Ground state of a quantum graph with one independent loop and seven Dirichlet ends

The wires are AB, AC, CD, CF, DE, EG, EH, FJ, HI, HJ, HK, JL, AO, DO, FO, IO, IO, LO, LO of length 1. On each, the Hamiltonian is −d²/dx². At an end marked O, ψ = 0. At the vertices A to L, ψ is continuous and its outgoing slopes add up to zero. Bound the lowest level λ₁.

Bounds are rounded outwards (lower ones down, upper ones up), and the tabulated energies are rounded up. Gaps come from the printed bounds.

The total length is 19, and cutting AB, EG or HK would isolate a part from O, so rearrangement onto an interval with one free end gives λ₁ ≥ π²/1444 ≥ 0.00683.

The torsion function w solves −w″ = 1. Its vertex values, named after the vertices, obey Σ(own − neighbour's)/ℓ = Σℓ/2, summed over a vertex's wires, of lengths ℓ:

6A − 2B − 2C = 3
−2A + 2B = 1
−2A + 6C − 2D − 2F = 3
−2C + 6D − 2E = 3
−2D + 6E − 2G − 2H = 3
−2C + 6F − 2J = 3
−2E + 2G = 1
−E + 4H − I − J − K = 2
−2H + 6I = 3
−2F − 2H + 6J − 2L = 3
−2H + 2K = 1
−2J + 6L = 3

So (A, B, C, D, E, F, G, H, I, J, K, L) = (182, 216, 228, 215, 315, 185, 349, 279, 127, 225, 313, 109)/68.

wire | ℓ | w, with x from the first end | maximum | ∫w | ∫w²
AB | 1 | 91/34 + x − x²/2 | 54/17 at B | 3.0098 | 9.08
AC | 1 | 91/34 + 20x/17 − x²/2 | 57/17 at C | 3.0980 | 9.64
CD | 1 | 57/17 + 21x/68 − x²/2 | 3.401 at x = 21/68 | 3.3407 | 11.16
CF | 1 | 57/17 − 9x/68 − x²/2 | 57/17 at C | 3.1201 | 9.77
DE | 1 | 215/68 + 67x/34 − x²/2 | 4.632 at E | 3.9804 | 16.03
EG | 1 | 315/68 + x − x²/2 | 5.132 at G | 4.9657 | 24.68
EH | 1 | 315/68 − x/34 − x²/2 | 4.632 at E | 4.4510 | 19.84
FJ | 1 | 185/68 + 37x/34 − x²/2 | 3.309 at J | 3.0980 | 9.63
HI | 1 | 279/68 − 59x/34 − x²/2 | 4.103 at H | 3.0686 | 9.83
HJ | 1 | 279/68 − 5x/17 − x²/2 | 4.103 at H | 3.7892 | 14.41
HK | 1 | 279/68 + x − x²/2 | 4.603 at K | 4.4363 | 19.70
JL | 1 | 225/68 − 41x/34 − x²/2 | 3.309 at J | 2.5392 | 6.69
AO | 1 | 91/34 − 37x/17 − x²/2 | 91/34 at A | 1.4216 | 2.62
DO | 1 | 215/68 − 181x/68 − x²/2 | 3.162 at D | 1.6642 | 3.60
FO | 1 | 185/68 − 151x/68 − x²/2 | 2.721 at F | 1.4436 | 2.70
IO | 1 | 127/68 − 93x/68 − x²/2 | 1.868 at I | 1.0172 | 1.33
IO | 1 | 127/68 − 93x/68 − x²/2 | 1.868 at I | 1.0172 | 1.33
LO | 1 | 109/68 − 75x/68 − x²/2 | 1.603 at L | 0.8848 | 1.00
LO | 1 | 109/68 − 75x/68 − x²/2 | 1.603 at L | 0.8848 | 1.00

For a positive function, the least value of −w″/w is a lower bound (Barta), so λ₁ ≥ 1/max w ≥ 0.1948. As a trial state, w gives λ₁ ≤ ∫w/∫w² ≈ 51.230/174.04, at most 0.2944.

Grounding one more vertex (ψ = 0 there) gives a lowest level of at most λ₂. The new torsion function peaks at 4.727 for A, 4.942 for B, 4.041 for C, 3.565 for D, 2.659 for E, 4.400 for F, 3.493 for G, 2.767 for H, 4.504 for I, 103/26 for J, 3.986 for K and 4.859 for L. With E grounded it has A = 721/334, B = 444/167, C = 387/167, D = 425/334, F = 675/334, G = 1/2, H = 657/334, I = 193/167, J = 375/167, K = 412/167, L = 417/334 and peaks at B, so Barta gives λ₂ ≥ 0.376.

The energy of w is 51.230/174.04 ≈ 0.29436, and its variance is 19/174.04 − 0.29436² ≈ 0.022522. Temple's bound is 0.29436 − 0.022522/(0.376 − 0.29436), so λ₁ ≥ 0.0184, no better than Barta's 0.1948. Each further step solves −v″ = w and replaces w by v. The table gives its energy and variance, and Temple's bound both with λ₂ ≥ 0.376 and with λ₂ ≥ 0.619, which an exact count of levels proves.

step | upper | variance | lower, with 0.376 | with 0.619 | smaller gap/upper | time so far
1 | 0.29437 | 0.02252 | 0.0184 | 0.2249 | 24% | <1 ms
2 | 0.2839 | 0.00061 | 0.2772 | 0.2820 | 0.67% | 3 ms
3 | 0.282801 | 8.37×10⁻⁵ | 0.28190 | 0.28255 | 0.089% | 7 ms
4 | 0.2826252 | 1.49×10⁻⁵ | 0.282465 | 0.282580 | 0.016% | 10 ms